Local energies for the quantum dimer model on a graph of twelve sites and 21 bonds

The bonds ⟨ij⟩ are 1–2, 2–3, 2–4, 2–5, 3–4, 3–6, 3–7, 4–5, 4–6, 5–7, 5–8, 6–8, 6–9, 7–9, 7–10, 8–10, 8–11, 9–10, 9–11, 10–11, 11–12. The states are the coverings of all sites by disjoint bonds. Each way of re-pairing two dimers has amplitude −t, and adds v to the energy of the covering that allows it. Enclose the lowest eigenvalue E₀ for
  (a) t = 3; v = 5
  (b) t = 2; v = 5
  (c) t = 1; v = −3

Bounds are rounded outwards (lower ones down, upper ones up). Percentages come from the rounded numbers as printed.

(a) No off-diagonal element is positive, so by Perron–Frobenius some ground state is nonnegative and has every symmetry. Up to the site permutation (1 12)(2 11)(3 9)(4 10)(5 8)(6 7), the amplitudes (with their weights) are ψ₁ on [1–2 3–4 5–7 6–8 9–10 11–12] (1), ψ₂ on [1–2 3–4 5–7 6–9 8–10 11–12] (2), ψ₃ on [1–2 3–4 5–8 6–9 7–10 11–12] (2), ψ₄ on [1–2 3–6 4–5 7–9 8–10 11–12] (1), ψ₅ on [1–2 3–7 4–5 6–9 8–10 11–12] (1). The weight w counts the configurations that share an amplitude. H is symmetric for the squared norm Σ wψ², and ⟨H⟩ = Σ wψ(Hψ)/Σ wψ². On the amplitudes, H acts as
  (Hψ)₁ = 10ψ₁ − 6ψ₂
  (Hψ)₂ = −3ψ₁ + 15ψ₂ − 3ψ₃ − 3ψ₅
  (Hψ)₃ = −3ψ₂ + 5ψ₃
  (Hψ)₄ = 5ψ₄ − 3ψ₅
  (Hψ)₅ = −6ψ₂ − 3ψ₄ + 15ψ₅
The row sums are 4, 6, 2, 2, 6, so E₀ ≥ 2 (Gershgorin).

For any positive ψ, the lowest level is a weighted average of the entry-by-entry ratios Hψ/ψ, as the overlap of ψ with that nonnegative ground state shows. So the least ratio is a lower bound (Barta), while ⟨H⟩ is an upper bound. ψ = (3, 3, 5, 5, 3) gives Hψ = (12, 12, 16, 16, 12), with ratios 4, 4, 3.2, 3.2, 4. The least gives E₀ ≥ 16/5 = 3.2, and ⟨H⟩ = (36 + 72 + 160 + 80 + 36)/(9 + 18 + 50 + 25 + 9) = 128/37 ≤ 3.4595.

ψ = (7, 7, 13, 13, 7) gives Hψ = (28, 24, 44, 44, 24), with ratios of about 4, 3.43, 3.38, 3.38, 3.43. The least gives E₀ ≥ 44/13 ≥ 3.3846, and ⟨H⟩ = (196 + 336 + 1144 + 572 + 168)/(49 + 98 + 338 + 169 + 49) = 2416/703 ≤ 3.4367.

ψ = (38, 41, 78, 80, 42) gives Hψ = (134, 141, 267, 274, 144), with ratios of about 3.53, 3.44, 3.42, 3.425, 3.43. The least gives E₀ ≥ 89/26 ≥ 3.4230, and ⟨H⟩ = (5092 + 11562 + 41652 + 21920 + 6048)/(1444 + 3362 + 12168 + 6400 + 1764) ≤ 3.4321.

Hence 3.4230 ≤ E₀ ≤ 3.4321, a gap of 0.58% of the trial energy's depth below the best unsymmetrized configuration (at 5). Numerically (uncertified) E₀ ≈ 3.43190, so the lower bound has 98% of the slack.

(b) Now
  (Hψ)₁ = 10ψ₁ − 4ψ₂
  (Hψ)₂ = −2ψ₁ + 15ψ₂ − 2ψ₃ − 2ψ₅
  (Hψ)₃ = −2ψ₂ + 5ψ₃
  (Hψ)₄ = 5ψ₄ − 2ψ₅
  (Hψ)₅ = −4ψ₂ − 2ψ₄ + 15ψ₅
The row sums are 6, 9, 3, 3, 9, so E₀ ≥ 3.

ψ = (1, 1, 3, 3, 1) gives Hψ = (6, 5, 13, 13, 5), with ratios of about 6, 5, 4.33, 4.33, 5. The least gives E₀ ≥ 13/3 ≥ 4.3333, and ⟨H⟩ = (6 + 10 + 78 + 39 + 5)/(1 + 2 + 18 + 9 + 1) = 138/31 ≤ 4.4517.

ψ = (3, 4, 13, 13, 4) gives Hψ = (14, 20, 57, 57, 18), with ratios of about 4.67, 5, 4.38, 4.38, 4.5. The least gives E₀ ≥ 57/13 ≥ 4.3846, and ⟨H⟩ = (42 + 160 + 1482 + 741 + 72)/(9 + 32 + 338 + 169 + 16) = 2497/564 ≤ 4.4274.

ψ = (13, 18, 62, 69, 20) gives Hψ = (58, 80, 274, 305, 90), with ratios of about 4.46, 4.44, 4.42, 4.42, 4.5. The least gives E₀ ≥ 137/31 ≥ 4.4193, and ⟨H⟩ = (754 + 2880 + 33976 + 21045 + 1800)/(169 + 648 + 7688 + 4761 + 400) ≤ 4.4238.

Hence 4.4193 ≤ E₀ ≤ 4.4238, a gap of 0.78% of the trial energy's depth below the best unsymmetrized configuration (at 5). Numerically E₀ ≈ 4.42371, so the lower bound has 98% of the slack.

(c) Now
  (Hψ)₁ = −6ψ₁ − 2ψ₂
  (Hψ)₂ = −ψ₁ − 9ψ₂ − ψ₃ − ψ₅
  (Hψ)₃ = −ψ₂ − 3ψ₃
  (Hψ)₄ = −3ψ₄ − ψ₅
  (Hψ)₅ = −2ψ₂ − ψ₄ − 9ψ₅
The row sums are −8, −12, −4, −4, −12, so E₀ ≥ −12.

ψ = (2, 4, 1, 1, 5) gives Hψ = (−20, −44, −7, −8, −54), with ratios −10, −11, −7, −8, −10.8. The least gives E₀ ≥ −11, and ⟨H⟩ = (−40 − 352 − 14 − 8 − 270)/(4 + 32 + 2 + 1 + 25) = −171/16 = −10.6875.

ψ = (6, 14, 2, 3, 17) gives Hψ = (−64, −151, −20, −26, −184), with ratios of about −10.67, −10.79, −10, −8.67, −10.82. The least gives E₀ ≥ −184/17 ≥ −10.8236, and ⟨H⟩ = (−384 − 4228 − 80 − 78 − 3128)/(36 + 392 + 8 + 9 + 289) = −3949/367 ≤ −10.7602.

ψ = (29, 69, 9, 11, 84) gives Hψ = (−312, −743, −96, −117, −905), with ratios of about −10.76, −10.77, −10.67, −10.64, −10.77. The least gives E₀ ≥ −905/84 ≥ −10.7739, and ⟨H⟩ = (−9048 − 102534 − 1728 − 1287 − 76020)/(841 + 9522 + 162 + 121 + 7056) ≤ −10.7681.

Hence −10.7739 ≤ E₀ ≤ −10.7681, a gap of 0.33% of the trial energy's depth below the best unsymmetrized configuration (at −9). Numerically E₀ ≈ −10.76814, so the lower bound has over 99% of the slack.